Bounds on ground-state correlations in the spinless t–V model on the three-leg ladder at n = 1/2

Spinless fermions move on an infinite one-dimensional lattice with sites A, B and C in each cell. Each cell's bonds, with the far end's cell offset in brackets, are of three types:
  α (legs): A–A(1), C–C(1)
  β (legs): B–B(1)
  γ (rungs): A–B, B–C
Coordination numbers are 3 for A and C, and 4 for B.

  H = Σ_bonds [−t T_ij + V q_i q_j],

with T_ij = c†_i c_j + h.c. and q_i = n_i − ½. Here t = 1 and V = −0.5. There are n = 1/2 fermions per site, or 3/2 per cell, and e is the ground-state energy per site. What can be proved about ⟨q(B0) q(B1)⟩ and ⟨T(A0,B0)⟩ and about other local means, in any ground state averaged over the translations and point symmetries of H? Sites are named by position, so B1 is site B of cell 1.

Bounds and proved ranges are rounded outwards (lower ends down, upper ends up). Percentages and ratios come from the printed numbers.

Averaging also over the particle–hole symmetry changes none of the means bounded here. The state's expectation values (moments) have the given density, and obey four more kinds of constraint. Minimizing and maximizing a mean over all symmetric moments that do so is a semidefinite program, whose dual certifies the range.

Positivity: ⟨O†O⟩ ≥ 0 for every O on one bond, and for all linear combinations of the following. Operators are taken from windows: those of radius 0 to 6, counted in bonds, around the sites A0 B0 A1 B1 hold 4, 10, 16, 22, 28, 34 and 40 sites. The largest supplies c_i. That of radius 5 supplies n_i; c†_i c_j; c_i c_j; q_i c_j. Here a pair i, j is a bond. Adjoints are included. These involve 585 moments and give e ≥ −0.7290.

Energy: a ground state lies below every trial state. Uncorrelated sites, filled at random, have energy 0. A Hartree–Fock state with about equal densities on equivalent sites gives e ≤ −0.7047. Matrix-product states of bond dimension 16, 40 and 100 give e ≤ −0.6962, −0.7062 and −0.7093. So the moments' energy is held below −0.7093.

Stationarity: ⟨[H, O]⟩ = 0 for every number-conserving O. A search among O of low degree gave six independent equations with no new moments, raising the bound to −0.7289.

Stability: the state is a ground state of H − μN for some chemical potential μ, so ⟨O†[H − μN, O]⟩ ≥ 0. This is imposed for linear combinations of one-site operators from the window of radius 5. Particle–hole symmetry allows μ = 0, so they may add or remove particles. For Hermitian O it is the sum rule ⟨[O, [H, O]]⟩ ≥ 0:
  O = q(B0) gives 2⟨T(A0,B0)⟩ + 2⟨T(B0,B1)⟩ ≥ 0.

The table has the proved ranges as constraints are added, and then as some are weakened again.
constraints | ⟨q(B0) q(B1)⟩ | ⟨T(A0,B0)⟩ | seconds
single bonds and energy | −0.250 to 0.250 | −0.299 to 1.000 | <0.1
positivity and energy | −0.089 to 0.092 | 0.232 to 0.537 | 5
+ stationarity | −0.089 to 0.074 | 0.232 to 0.537 | 5
+ stability | −0.088 to 0.073 | 0.232 to 0.537 | 5
no energy ceiling | −0.108 to 0.099 | 0.174 to 0.573 | 5
no energy ceiling and no stability | −0.250 to 0.250 | −0.708 to 0.708 | 3
For ⟨q(B0) q(B1)⟩, stationarity narrows the range by 10%, and stability then narrows it by 1.2%. With no ceiling it is 1.3 times as wide, and there stability cuts 59% of the range. For ⟨T(A0,B0)⟩, stationarity leaves the range as it is. With no ceiling it is 1.3 times as wide, and there stability cuts 72% of the range.

With all constraints, the proved ranges are these, beside uncertified values.
mean | bonds apart | proved range | best trial state | mean field
⟨T(A0,B0)⟩ | 1 | 0.232 to 0.537 | 0.370 | 0.367
⟨T(A0,A1)⟩ | 1 | 0.417 to 0.594 | 0.528 | 0.536
⟨T(B0,B1)⟩ | 1 | 0.221 to 0.546 | 0.428 | 0.437
⟨q(B0) q(B1)⟩ | 1 | −0.088 to 0.073 | −0.034 | −0.048
⟨q(A0) q(A1)⟩ | 1 | −0.093 to 0.020 | −0.058 | −0.072
⟨q(A0) q(B0)⟩ | 1 | −0.055 to 0.056 | −0.020 | −0.034
⟨q(A0) q(B1)⟩ | 2 | −0.075 to 0.077 | −0.006 | 0.000
⟨q(A0) q(C0)⟩ | 2 | −0.111 to 0.106 | −0.001 | 0.000
⟨q(B0) q(B2)⟩ | 2 | −0.100 to 0.102 | −0.006 | 0.000
⟨q(A0) q(A2)⟩ | 2 | −0.089 to 0.085 | −0.007 | 0.000

The ranges exclude none of the mean-field values. The energy itself is known to 2.8% of the 0.7093 gained over the uncorrelated sites: −0.7289 ≤ e ≤ −0.7093.